Quantum Max Cut on a graph with 9 vertices and 12 edges

On 9 qubits, hᵢⱼ = (1 − SWAPᵢⱼ)/2 projects on a singlet. Bound the top eigenvalue λ of Σ hᵢⱼ over the 12 edges 1–2, 1–3, 2–3, 3–4, 3–6, 3–7, 4–5, 5–6, 5–7, 5–8, 5–9, 8–9.

Bounds are rounded outwards (lower ones down, upper ones up). Percentages come from the printed bounds, and the share of λ that the matching achieves is rounded down.

Any state's score bounds λ from below. A maximum cut, {1,2,4,6,7,8,9} | {3,5}, misses 1–2, 8–9, and scores 10/2 as a product state. Singlets on the matching 1–2, 3–7, 4–5, 8–9 leave 1/4 on the other edges, and score 4 + 8/4 = 6.

From above, a star of d edges has Σh ≤ (d+1)/2, so the positive parts of 2⟨h⟩ − 1 form a fractional matching. Its dual, yᵢ + yⱼ ≥ 1 with y = 1 on {2,3,5,9} (0 elsewhere), gives λ ≤ (12 + 4)/2 = 8.

Squares of Hermitian operators are nonnegative, and expand by h² = h and {hᵢⱼ, hᵢₖ} = (hᵢⱼ + hᵢₖ − hⱼₖ)/2. Images are under the 48 symmetries generated by (6 7), (8 9), (1 2), (4 6) and (1 8)(2 9)(3 5).
  (2 − (h₃₄ + h₃₆ + h₃₇))² = 4 − 2(h₃₄ + h₃₆ + h₃₇) − 0.5(h₄₆ + h₄₇ + h₆₇), weight 3, 2 images
  (3 − 2(h₁₂ + h₁₃ + h₂₃))² = 9 − 6(h₁₂ + h₁₃ + h₂₃), weight 1, 2 images
The weighted sum is ≥ 0, with constant 2×3×4 + 2×9 = 42. Dropping non-edges, each coefficient of −h should reach 6:
  1–2, 8–9: 6
  1–3, 2–3, 5–8, 5–9: 6
  3–4, 3–6, 3–7, 4–5, 5–6, 5–7: 3×2 = 6
So λ ≤ 42/6 = 7.

An eigenstate of total spin 1/2 attains this, so λ = 7 exactly, and the stars are 14% off. At level k of a hierarchy, a semidefinite program finds the best sum of squares of degree-k polynomials in Paulis or swaps:
  Pauli level 1 (8 moments): λ ≤ 9.7501, 39% off
  swap level 1 (43 moments): λ ≤ 7.00001, <0.001% off

Total spin 9/2 scores 0. For each lower total spin S, the top eigenvalue, and its bound from swap level 1 with ⟨hS²⟩ = S(S+1)⟨h⟩ imposed:
  S = 7/2, irrep [8,1], dimension 9 − 1 = 8: x/2 ≈ 3.323, where x² − 8x + 9 = 0; bound 3.323
  S = 5/2, irrep [7,2], dimension 36 − 9 = 27: 5.965; bound 5.976
  S = 3/2, irrep [6,3], dimension 84 − 36 = 48: x/2 ≈ 6.457, where x³ − 25x² + 191x − 451 = 0; bound 6.566
  S = 1/2, irrep [5,4], dimension 126 − 84 = 42: 7; bound 7.001
Only S = 1/2 has a bound reaching λ.

By the printed squares alone, the matching achieves 6/7 ≥ 85.7% of λ.